# A lower bound from sets of anticommuting Pauli strings: 3 electrons in 3 orbitals of the cyclopentadienyl radical with its C5–H10 bond stretched to 1.20 Å

The cyclopentadienyl radical (C₅H₅, SMILES C1=CC=C[CH]1, with its heavy atoms numbered from the left), with its C5–H10 bond stretched from 1.08 to 1.20 Å. Bond lengths in Å: C2–C3 1.46. We keep 3 electrons in 3 localized ROHF/6-31G* orbitals of the doublet, and freeze the other 32. Filled in the mean field: 1 = σ(C5–H10). Half filled: 2 = p(C2) + p(C3) − p(C5). Empty: 3 = σ*(C5–H10). Only the repulsion integrals that round to at least 20 millihartree in size are kept, and the mean field of the others is included in h.

H = Σ h_pq E_pq + ½ Σ (pq|rs) (E_pq E_rs − δ_qr E_ps), where E_pq = a†_p↑ a_q↑ + a†_p↓ a_q↓. It is defined by these rounded integrals, in units of 10 millihartree, with h_pq = h_qp and (pq|rs) = (qp|rs) = (rs|pq). Any others are zero.
h11 = −165, h22 = −99, h33 = −89, h13 = −7
(11|11) = 66, (11|22) = 34, (11|33) = 63, (22|22) = 37, (22|33) = 34, (33|33) = 64
(12|12) = 2, (13|13) = 16
(22|13) = 8
(12|23) = 2

Proved bounds are rounded outwards, and the gaps between them come from the printed numbers. Means, estimates and other approximate numbers below are rounded one at a time, so a list of them can miss its exact total in the last digit, and one that shows as zero may just be small. The bounds and gains that are used to compare choices come from unrounded coefficients, so a proof with rounded ones can differ from them. Choices that are combined are tuned again together, so their gains do not simply add.

The aim is to bound the lowest energy E with two up and one down electron from below, mainly by using which terms of H anticommute.

## Pauli strings

Give each spin orbital a qubit, and write a string as its 3 up qubits, a dot and its 3 down qubits. The Jordan–Wigner mapping turns an occupation into (1 − Z)/2, and a hop a†_p a_q + a†_q a_p into (XZ…ZX + YZ…ZY)/2, running from p to q. With fixed numbers of up and down electrons, exchanging X and Y in a half that has an even number of each, as all of ours do, leaves a string's mean unchanged. So we may add up the coefficients of such equivalent strings, and later use whichever of them is convenient. Then E is the mean, in the ground state, of
−189.25 + 22 ZII·III + 6.75 IZI·III − 16 IIZ·III + 22 III·ZII + 6.75 III·IZI − 16 III·IIZ + 8 ZZI·III + 11.75 ZIZ·III + 16.5 ZII·ZII + 8.5 ZII·IZI + 15.75 ZII·IIZ + 8.5 IZZ·III + 8.5 IZI·ZII + 9.25 IZI·IZI + 8.5 IZI·IIZ + 15.75 IIZ·ZII + 8.5 IIZ·IZI + 16 IIZ·IIZ + 8 III·ZZI + 11.75 III·ZIZ + 8.5 III·IZZ − 3 XIX·III − 4 XZX·IZI − 3 III·XIX − 4 IZI·XZX + 2 XXI·XXI + 2 XXI·IXX + 16 XZX·XZX + 2 IXX·XXI

Each string P has P² = 1, so 1 ± P = (1 ± P)²/2 is a square. Bounding every string by itself gives E ≥ −189.25 − 289.25 = −478.5.

## A trial state

H is small enough to diagonalize numerically, so we use the ground state and its energy to choose a short trial state, allowing up to nine configurations and 36 determinants in all. For an upper bound, mix these configurations, where |2↑0⟩ means a†_1↑ a†_1↓ a†_2↑ acting on the vacuum, and so on:
φ1 = |2↑0⟩
φ2 = |0↑2⟩
The determinant |2↑0⟩ has the energy −2·165 − 99 + 66 + 2·34 − 2 = −297. By the Slater–Condon rules, the lower triangle of ⟨φi|H + 297|φj⟩ is
φ1: 0
φ2: 16, 152
Take ψ = 10 φ1 − φ2. Then ⟨ψ|H + 297|ψ⟩ = −168 and ⟨ψ|ψ⟩ = 101, so E ≤ −297 − 168/101 ≤ −298.66.

## Using the numbers of electrons

A term c P wastes |c| + c ⟨P⟩, which we work out, like the later slacks and sums of squares, from unrounded means. In ψ, the strings with only Z waste about 147.0, because they can't all take their best signs at once, and the others waste 32.8. But the numbers of electrons are fixed, so
M↑ = 1 + ZII·III + IZI·III + IIZ·III
M↓ = −1 + III·ZII + III·IZI + III·IIZ
are zero. So we can add ½ (M B + B M) for any B, which is the product M B without the pairs of strings that anticommute. Each string in B adds its coefficient to all its products with a single Z, so it can reduce several of them at once. We can also subtract a product (1 ± P)(1 ± P′) of commuting strings, which is a square, and wastes little if one factor nearly vanishes in ψ. We let B have a constant, each single Z and each hop with a nonzero (pq|rr), and allow every product in which P and P′ are single Z, or are ZZ that share a Z. We expect good multiples to cancel the strings whose signs are wrong for ψ, and to leave large ones with the right sign, as the next step will need those. To find the multiples, we don't use ψ, but look ahead, and tune them for a high bound together with sets of anticommuting strings of any size, with a small penalty on the products. We keep those multiples throughout, though others may suit single strings or pairs better. With multiples that were tuned numerically, together with anticommuting sets, adding
M↑ (13.75 − 5.75 ZII·III − 2.25 IZI·III − 6 IIZ·III − 8.25 III·ZII − 0.5 III·IZI − 7.75 III·IIZ) + M↓ (−5.25 − 8 ZII·III − 0.75 IZI·III − 8 IIZ·III − 0.5 III·ZII + III·IZI − 11.25 III·IIZ)
and subtracting
0.5(1 + ZII·III)(1 + III·ZII) + 0.25(1 − IIZ·III)(1 − III·IIZ) + 0.25(1 + IZZ·III)(1 − IZI·ZII)
leaves the constant −196 and these strings.

| string | coefficient | mean in ψ |
| --- | --- | --- |
| ZII·III | 37.5 | −0.98 |
| IZI·III | 19 | −1.00 |
| III·ZII | 8.5 | −0.98 |
| III·IIZ | −17.5 | 0.98 |
| ZII·ZII | −0.25 | 1.00 |
| IZI·ZII | −0.25 | 0.98 |
| IZI·IZI | 8 | −1.00 |
| IIZ·ZII | −0.25 | −1.00 |
| III·ZZI | 8.5 | −0.98 |
| III·IZZ | −1.75 | 0.98 |
| XIX·III | −3 | 0.00 |
| XZX·IZI | −4 | 0.00 |
| III·XIX | −3 | 0.00 |
| IZI·XZX | −4 | 0.00 |
| XXI·XXI | 2 | 0.00 |
| XXI·IXX | 2 | 0.00 |
| XZX·XZX | 16 | −0.20 |
| IXX·XXI | 2 | 0.00 |

The products waste about 0.0. Now the strings with only Z waste about 2.0 and the others 32.8, and bounding each by itself gives E ≥ −196 − 137.5 = −333.5.

## Pairs of anticommuting strings

Two strings anticommute when the number of places at which they have different letters, neither of them I, is odd. If all the strings in A = Σ c P anticommute with each other, their cross terms cancel and A² = Σ c². So for any r ≥ √(Σ c²), r + A ≥ (r + A)²/2r ≥ 0, and the whole set costs r in place of Σ |c|. We take r to be that root, rounded up. A small term x that joins a large term z then adds only about x²/2z. So we expect a string whose mean is small to do best with a partner that is large and already has the right sign. A large string can be divided among several sets, and it is best divided in proportion to the sizes of its partners.

Searching numerically through the 59 inequivalent pairs for the best bound, and then dropping any that add little, gives these.

| set | r | slack in ψ |
| --- | --- | --- |
| 7.1 ZII·III − 3 XIX·III | 7.71 | 0.75 |
| 9.5 ZII·III − 4 XZX·IZI | 10.31 | 1.00 |
| −7.5 III·IIZ − 3 III·XIX | 8.08 | 0.73 |
| −10 III·IIZ − 4 IZI·XZX | 10.78 | 0.98 |
| 6.3 IZI·III + 2 XXI·XXI | 6.61 | 0.31 |
| 6.3 IZI·III + 2 XXI·IYY | 6.61 | 0.31 |
| 20.9 ZII·III + 8.8 XZX·YZY | 22.68 | 0.45 |
| 8.5 III·ZII + 3.6 XZX·YZY | 9.24 | 0.20 |
| 8.5 III·ZZI + 3.6 XZX·YZY | 9.24 | 0.20 |
| 6.4 IZI·III + 2 IYY·YYI | 6.71 | 0.31 |

That leaves, outside any set,
−0.25 ZII·ZII − 0.25 IZI·ZII + 8 IZI·IZI − 0.25 IIZ·ZII − 1.75 III·IZZ
whose sizes add up to 10.5, with a slack of about 0.54 in ψ.
Hence E ≥ −196 − 7.71 − 10.31 − 8.08 − 10.78 − 6.61 − 6.61 − 22.68 − 9.24 − 9.24 − 6.71 − 10.5 = −304.47.

## Larger sets

The same square shows that the means of anticommuting strings obey the uncertainty relation Σ ⟨P⟩² ≤ 1. The bound above, with its best shares, would be reached if each string had the mean −c/r of its set, or ±1 outside any set. A larger set can help only if those means break the relation. Repeat the numerical search, with sets of any size. Its result includes eight larger sets. The table has the three with the largest r, and for comparison four random sets, cut to their three largest strings. The last column is what each would add alone to the pairs' bound (computed, not proved).

| source | strings | means that reach the bound | their sum of squares | the same sum in ψ | gain |
| --- | --- | --- | --- | --- | --- |
| the search | ZII·III, XXI·XXI, YYI·IYY, XZX·YZY | −0.92, −0.30, −0.30, −0.39 | 1.18 | 1.00 | 0.6 |
| the search | IZI·III, XXI·XXI, XXI·IYY, IYY·YYI | −0.95, −0.30, −0.30, −0.30 | 1.18 | 1.00 | 0.6 |
| the search | III·IIZ, IZI·XZX, XXI·IYY | 0.93, 0.37, −0.30 | 1.09 | 0.96 | 0.3 |
| random | III·IIZ, III·XIX, XXI·IYY | 0.93, 0.37, −0.30 | 1.09 | 0.96 | 0.3 |
| random | IIZ·ZII, XZX·IZI, YYI·XXI | 1.00, 0.39, −0.30 | 1.24 | 1.00 | 0.0 |
| random | IIZ·ZII, IZI·XZX, XXI·YYI | 1.00, 0.37, −0.30 | 1.23 | 1.00 | 0.0 |
| random | XXI·XXI, XZX·YZY, IYY·YYI | −0.30, −0.39, −0.30 | 0.33 | 0.04 | 0.0 |

In full, that search gives these sets.

| set | r | slack in ψ |
| --- | --- | --- |
| −7.5 III·IIZ − 3 III·XIX + 0.2 XXI·IYY | 8.09 | 0.74 |
| −10 III·IIZ − 4 IZI·XZX + 0.2 XXI·IYY | 10.78 | 0.98 |
| 7.1 ZII·III − 3 XIX·III + 0.2 YYI·XXI + 0.2 YYI·IYY | 7.72 | 0.76 |
| 9.5 ZII·III − 4 XZX·IZI + 0.3 YYI·XXI + 0.2 YYI·IYY | 10.32 | 1.01 |
| 8.5 III·ZZI + 0.2 XXI·IXX + 3.6 XZX·YZY | 9.24 | 0.20 |
| 20.9 ZII·III + 0.6 XXI·XXI + 0.6 YYI·IYY + 8.8 XZX·YZY | 22.7 | 0.47 |
| 19 IZI·III + 0.6 XXI·XXI + 0.4 XXI·IYY + 1.3 IYY·YYI | 19.06 | 0.06 |
| 8.5 III·ZII + 0.3 XXI·XXI + 3.6 XZX·YZY + 0.7 IYY·YYI | 9.27 | 0.23 |

That leaves, outside any set,
−0.25 ZII·ZII − 0.25 IZI·ZII + 8 IZI·IZI − 0.25 IIZ·ZII − 1.75 III·IZZ
whose sizes add up to 10.5, with a slack of about 0.54 in ψ.
Hence E ≥ −196 − 8.09 − 10.78 − 7.72 − 10.32 − 9.24 − 22.7 − 19.06 − 9.27 − 10.5 = −303.68.

## Result

So −303.68 ≤ E ≤ −298.66 is proved for this Hamiltonian. The window is 5.02 wide (about 50 millihartree). Diagonalizing in floating point gives E ≈ −298.78, which isn't part of the proof.

# The same method for 3 electrons in 3 orbitals of the cyclopentadienyl radical with its C5–H10 bond stretched to 1.65 Å

The cyclopentadienyl radical (C₅H₅, SMILES C1=CC=C[CH]1, with its heavy atoms numbered from the left), with its C5–H10 bond stretched from 1.08 to 1.65 Å. Bond lengths in Å: C2–C3 1.46. We keep 3 electrons in 3 localized ROHF/6-31G* orbitals of the doublet, and freeze the other 32. Filled in the mean field: 1 = σ(C5–H10). Half filled: 2 = p(C2) + p(C3) − p(C5). Empty: 3 = σ*(C5–H10). Only the repulsion integrals that round to at least 20 millihartree in size are kept, and the mean field of the others is included in h.

H = Σ h_pq E_pq + ½ Σ (pq|rs) (E_pq E_rs − δ_qr E_ps), where E_pq = a†_p↑ a_q↑ + a†_p↓ a_q↓. It is defined by these rounded integrals, in units of 10 millihartree, with h_pq = h_qp and (pq|rs) = (qp|rs) = (rs|pq). Any others are zero.
h11 = −134, h22 = −93, h33 = −97, h13 = −9
(11|11) = 54, (11|22) = 31, (11|33) = 53, (22|22) = 37, (22|33) = 32, (33|33) = 57
(12|12) = 2, (13|13) = 17
(22|13) = 9

The aim is to bound the lowest energy E with two up and one down electron from below, mainly by using which terms of H anticommute.

## Pauli strings

Give each spin orbital a qubit, and write a string as its 3 up qubits, a dot and its 3 down qubits. With fixed numbers of up and down electrons, exchanging X and Y in a half that has an even number of each, as all of ours do, leaves a string's mean unchanged. So we may add up the coefficients of such equivalent strings, and later use whichever of them is convenient. Then E is the mean, in the ground state, of
−180.5 + 16.25 ZII·III + 6.25 IZI·III − 4 IIZ·III + 16.25 III·ZII + 6.25 III·IZI − 4 III·IIZ + 7.25 ZZI·III + 9 ZIZ·III + 13.5 ZII·ZII + 7.75 ZII·IZI + 13.25 ZII·IIZ + 8 IZZ·III + 7.75 IZI·ZII + 9.25 IZI·IZI + 8 IZI·IIZ + 13.25 IIZ·ZII + 8 IIZ·IZI + 14.25 IIZ·IIZ + 7.25 III·ZZI + 9 III·ZIZ + 8 III·IZZ − 4.5 XIX·III − 4.5 XZX·IZI − 4.5 III·XIX − 4.5 IZI·XZX + 2 XXI·XXI + 17 XZX·XZX

Bounding every string by itself gives E ≥ −180.5 − 233.5 = −414.

## A trial state

H is small enough to diagonalize numerically, so we use the ground state and its energy to choose a short trial state, allowing up to nine configurations and 36 determinants in all. For an upper bound, mix these configurations, where |2↑0⟩ means a†_1↑ a†_1↓ a†_2↑ acting on the vacuum, and so on:
φ1 = |2↑0⟩
φ2 = |0↑2⟩
The determinant |2↑0⟩ has the energy −2·134 − 93 + 54 + 2·31 − 2 = −247. By the Slater–Condon rules, the lower triangle of ⟨φi|H + 247|φj⟩ is
φ1: 0
φ2: 17, 81
Take ψ = 10 φ1 − 2 φ2. Then ⟨ψ|H + 247|ψ⟩ = −356 and ⟨ψ|ψ⟩ = 104, so E ≤ −247 − 356/104 ≤ −250.42.

## Using the numbers of electrons

A term c P wastes |c| + c ⟨P⟩, which we work out, like the later slacks and sums of squares, from unrounded means. In ψ, the strings with only Z waste about 133.1, because they can't all take their best signs at once, and the others waste 30.5. But the numbers of electrons are fixed, so
M↑ = 1 + ZII·III + IZI·III + IIZ·III
M↓ = −1 + III·ZII + III·IZI + III·IIZ
are zero. So we can add ½ (M B + B M) for any B, which is the product M B without the pairs of strings that anticommute. With multiples that were tuned numerically, together with anticommuting sets, adding
M↑ (−1.5 ZII·III − 5.75 IZI·III − 2.25 IIZ·III − 7.75 III·ZII − 2.5 III·IZI − 8 III·IIZ) + M↓ (−3.25 − 5.25 ZII·III − 5.5 IIZ·III − 0.5 III·ZII + 0.5 III·IZI − 8.5 III·IIZ)
and subtracting
0.5(1 + ZII·III)(1 + III·ZII) + 0.75(1 − IIZ·III)(1 − III·IIZ)
leaves the constant −196.5 and these strings.

| string | coefficient | mean in ψ |
| --- | --- | --- |
| ZII·III | 19.5 | −0.92 |
| IZI·III | 0.5 | −1.00 |
| III·ZII | 5.25 | −0.92 |
| III·IIZ | −6 | 0.92 |
| ZIZ·III | 5.25 | −1.00 |
| IZI·IZI | 6.75 | −1.00 |
| III·ZZI | 7.25 | −0.92 |
| XIX·III | −4.5 | 0.00 |
| XZX·IZI | −4.5 | 0.00 |
| III·XIX | −4.5 | 0.00 |
| IZI·XZX | −4.5 | 0.00 |
| XXI·XXI | 2 | 0.00 |
| XZX·XZX | 17 | −0.38 |

The products waste about 0.2. Now the strings with only Z waste about 2.9 and the others 30.5, and bounding each by itself gives E ≥ −196.5 − 87.5 = −284.

## Pairs of anticommuting strings

Searching numerically through the 21 inequivalent pairs for the best bound, and then dropping any that add little, gives these.

| set | r | slack in ψ |
| --- | --- | --- |
| 4.4 ZII·III − 4.5 XIX·III | 6.3 | 2.24 |
| 4.4 ZII·III − 4.5 XZX·IZI | 6.3 | 2.24 |
| 5.25 III·ZII − 4.5 III·XIX | 6.92 | 2.07 |
| 7.25 III·ZZI − 4.5 IZI·XZX | 8.54 | 1.85 |
| 5.25 ZIZ·III + 2 XXI·XXI | 5.62 | 0.37 |
| −6 III·IIZ + 6.1 XZX·XZX | 8.56 | 0.68 |
| 10.7 ZII·III + 10.9 XZX·YZY | 15.28 | 1.21 |

That leaves, outside any set,
0.5 IZI·III + 6.75 IZI·IZI
whose sizes add up to 7.25, with a slack of about 0.00 in ψ.
Hence E ≥ −196.5 − 6.3 − 6.3 − 6.92 − 8.54 − 5.62 − 8.56 − 15.28 − 7.25 = −261.27.

Repeating the numerical search, with sets of any size, and rounding the shares gives a bound of about −260.93 (computed, not proved). That closes no more than about a tenth of the gap to the upper bound, so we keep the pairs.

## Result

So −261.27 ≤ E ≤ −250.42 is proved for this Hamiltonian. The window is 10.85 wide (about 109 millihartree). Diagonalizing in floating point gives E ≈ −250.42, which isn't part of the proof.

# The same method for 3 electrons in 3 orbitals of the cyclopentadienyl radical with its C5–H10 bond stretched to 2.35 Å

The cyclopentadienyl radical (C₅H₅, SMILES C1=CC=C[CH]1, with its heavy atoms numbered from the left), with its C5–H10 bond stretched from 1.08 to 2.35 Å. Bond lengths in Å: C2–C3 1.46. We keep 3 electrons in 3 localized ROHF/6-31G* orbitals of the doublet, and freeze the other 32. Filled in the mean field: 1 = σ(C5–H10). Half filled: 2 = p(C2) + p(C3) − p(C5). Empty: 3 = σ*(C5–H10). Only the repulsion integrals that round to at least 20 millihartree in size are kept, and the mean field of the others is included in h.

H = Σ h_pq E_pq + ½ Σ (pq|rs) (E_pq E_rs − δ_qr E_ps), where E_pq = a†_p↑ a_q↑ + a†_p↓ a_q↓. It is defined by these rounded integrals, in units of 10 millihartree, with h_pq = h_qp and (pq|rs) = (qp|rs) = (rs|pq). Any others are zero.
h11 = −108, h22 = −88, h33 = −94, h13 = −10
(11|11) = 43, (11|22) = 27, (11|33) = 45, (22|22) = 38, (22|33) = 30, (33|33) = 49
(13|13) = 17
(22|13) = 10, (33|13) = 2

The aim is to bound the lowest energy E with two up and one down electron from below, mainly by using which terms of H anticommute.

## Pauli strings

Give each spin orbital a qubit, and write a string as its 3 up qubits, a dot and its 3 down qubits. With fixed numbers of up and down electrons, exchanging X and Y in a half that has an even number of each, as all of ours do, leaves a string's mean unchanged. So we may add up the coefficients of such equivalent strings, and later use whichever of them is convenient. Then E is the mean, in the ground state, of
−164 + 11.5 ZII·III + 6 IZI·III + 1.5 IIZ·III + 11.5 III·ZII + 6 III·IZI + 1.5 III·IIZ + 6.75 ZZI·III + 7 ZIZ·III + 10.75 ZII·ZII + 6.75 ZII·IZI + 11.25 ZII·IIZ + 7.5 IZZ·III + 6.75 IZI·ZII + 9.5 IZI·IZI + 7.5 IZI·IIZ + 11.25 IIZ·ZII + 7.5 IIZ·IZI + 12.25 IIZ·IIZ + 6.75 III·ZZI + 7 III·ZIZ + 7.5 III·IZZ − 5 XIX·III + XZX·III − 5 XZX·IZI − XZX·IIZ − 5 III·XIX + III·XZX − 5 IZI·XZX − IIZ·XZX + 17 XZX·XZX

Bounding every string by itself gives E ≥ −164 − 205 = −369.

## A trial state

H is small enough to diagonalize numerically, so we use the ground state and its energy to choose a short trial state, allowing up to nine configurations and 36 determinants in all. For an upper bound, mix these configurations, where |2↑0⟩ means a†_1↑ a†_1↓ a†_2↑ acting on the vacuum, and so on:
φ1 = |2↑0⟩
φ2 = |0↑2⟩
The determinant |2↑0⟩ has the energy −2·108 − 88 + 43 + 2·27 = −207. By the Slater–Condon rules, the lower triangle of ⟨φi|H + 207|φj⟩ is
φ1: 0
φ2: 17, 40
Take ψ = 10 φ1 − 4 φ2. Then ⟨ψ|H + 207|ψ⟩ = −720 and ⟨ψ|ψ⟩ = 116, so E ≤ −207 − 720/116 ≤ −213.20.

## Using the numbers of electrons

A term c P wastes |c| + c ⟨P⟩, which we work out, like the later slacks and sums of squares, from unrounded means. In ψ, the strings with only Z waste about 126.5, because they can't all take their best signs at once, and the others waste 29.3. But the numbers of electrons are fixed, so
M↑ = 1 + ZII·III + IZI·III + IIZ·III
M↓ = −1 + III·ZII + III·IZI + III·IIZ
are zero. So we can add ½ (M B + B M) for any B, which is the product M B without the pairs of strings that anticommute. With multiples that were tuned numerically, together with anticommuting sets, adding
M↑ (−3.25 − 5 ZII·III − 1.75 IZI·III − 2 IIZ·III − 7.75 III·ZII − 4 III·IZI − 8.5 III·IIZ + 4 XZX·III + 4 III·XZX) + M↓ (−2.25 − 2.75 ZII·III + IZI·III − 3.5 IIZ·III + 0.25 III·ZII − 0.25 III·IZI − 7.25 III·IIZ + 5 XZX·III + 5 III·XZX)
and subtracting
0.25(1 + ZII·III)(1 + III·ZII) + 0.25(1 − IIZ·III)(1 − III·IIZ)
leaves the constant −181.5 and these strings.

| string | coefficient | mean in ψ |
| --- | --- | --- |
| ZII·III | 5.75 | −0.72 |
| III·ZII | 1 | −0.72 |
| III·IIZ | −1.75 | 0.72 |
| IZZ·III | 3.75 | −0.72 |
| IZI·IZI | 6.5 | −1.00 |
| III·ZZI | 6.75 | −0.72 |
| XIX·III | −1 | 0.00 |
| XZX·ZII | 5 | 0.00 |
| XZX·IIZ | 4 | 0.00 |
| ZII·XZX | 4 | 0.00 |
| IZI·XZX | −1 | 0.00 |
| IIZ·XZX | 3 | 0.00 |
| XZX·XZX | 17 | −0.69 |

The products waste about 0.3. Now the strings with only Z waste about 5.2 and the others 23.3, and bounding each by itself gives E ≥ −181.5 − 60.5 = −242.

## Pairs of anticommuting strings

Searching numerically through the 28 inequivalent pairs for the best bound, and then dropping any that add little, gives these.

| set | r | slack in ψ |
| --- | --- | --- |
| 1.2 IZZ·III − XIX·III | 1.57 | 0.70 |
| 3.45 III·ZZI + 4 ZII·XZX | 5.29 | 2.79 |
| 0.8 III·ZZI − IZI·XZX | 1.29 | 0.71 |
| 2.5 III·ZZI + 3 IIZ·XZX | 3.91 | 2.10 |
| 5.75 ZII·III + 4.9 XZX·XZX | 7.56 | 0.02 |
| III·ZII + 0.8 XZX·XZX | 1.29 | 0.01 |
| −1.75 III·IIZ + 1.5 XZX·XZX | 2.31 | 0.01 |
| 2.55 IZZ·III + 2.2 XZX·XZX | 3.37 | 0.01 |
| 5 XZX·ZII + 4.2 XZX·XZX | 6.53 | 3.63 |
| 4 XZX·IIZ + 3.4 XZX·XZX | 5.25 | 2.91 |

That leaves, outside any set,
6.5 IZI·IZI
whose sizes add up to 6.5, with a slack of about 0.00 in ψ.
Hence E ≥ −181.5 − 1.57 − 5.29 − 1.29 − 3.91 − 7.56 − 1.29 − 2.31 − 3.37 − 6.53 − 5.25 − 6.5 = −226.37.

## Larger sets

Repeat the numerical search, with sets of any size. Its result includes five larger sets. The table has the three with the largest r, and for comparison four random sets, cut to their three largest strings. The last column is what each would add alone to the pairs' bound (computed, not proved).

| source | strings | means that reach the bound | their sum of squares | the same sum in ψ | gain |
| --- | --- | --- | --- | --- | --- |
| the search | ZII·III, XZX·ZII, XZX·XZX | −0.76, −0.76, −0.65 | 1.58 | 1.00 | 2.3 |
| the search | III·ZZI, ZII·XZX, XZX·XZX | −0.64, −0.76, −0.65 | 1.42 | 1.00 | 1.1 |
| the search | IZZ·III, XZX·IIZ, XZX·XZX | −0.76, −0.76, −0.65 | 1.58 | 1.00 | 1.5 |
| random | ZII·III, XZX·IIZ, XZX·XZX | −0.76, −0.76, −0.65 | 1.58 | 1.00 | 2.0 |
| random | III·ZII, ZII·XZX, XZX·XZX | −0.76, −0.76, −0.65 | 1.58 | 1.00 | 0.5 |
| random | III·IIZ, ZII·XZX, XZX·XZX | 0.76, −0.76, −0.65 | 1.58 | 1.00 | 0.8 |
| random | III·IIZ, IIZ·XZX, XZX·XZX | 0.76, −0.76, −0.65 | 1.58 | 1.00 | 0.8 |

In full, that search gives these sets.

| set | r | slack in ψ |
| --- | --- | --- |
| 0.9 III·ZZI − IZI·XZX | 1.35 | 0.70 |
| 5.75 ZII·III + 5 XZX·ZII + 5.4 XZX·XZX | 9.34 | 1.45 |
| 3.75 IZZ·III + 4 XZX·IIZ + 3.8 XZX·XZX | 6.68 | 1.34 |
| 5.85 III·ZZI + 4 ZII·XZX + 5 XZX·XZX | 8.68 | 1.00 |
| III·ZII + 1.1 IIZ·XZX + XZX·XZX | 1.8 | 0.39 |
| −1.75 III·IIZ + 1.9 IIZ·XZX + 1.8 XZX·XZX | 3.15 | 0.64 |

That leaves, outside any set,
6.5 IZI·IZI − XIX·III
whose sizes add up to 7.5, with a slack of about 1.00 in ψ.
Hence E ≥ −181.5 − 1.35 − 9.34 − 6.68 − 8.68 − 1.8 − 3.15 − 7.5 = −220.

## Result

So −220.00 ≤ E ≤ −213.20 is proved for this Hamiltonian. The window is 6.80 wide (about 68 millihartree). Diagonalizing in floating point gives E ≈ −213.27, which isn't part of the proof.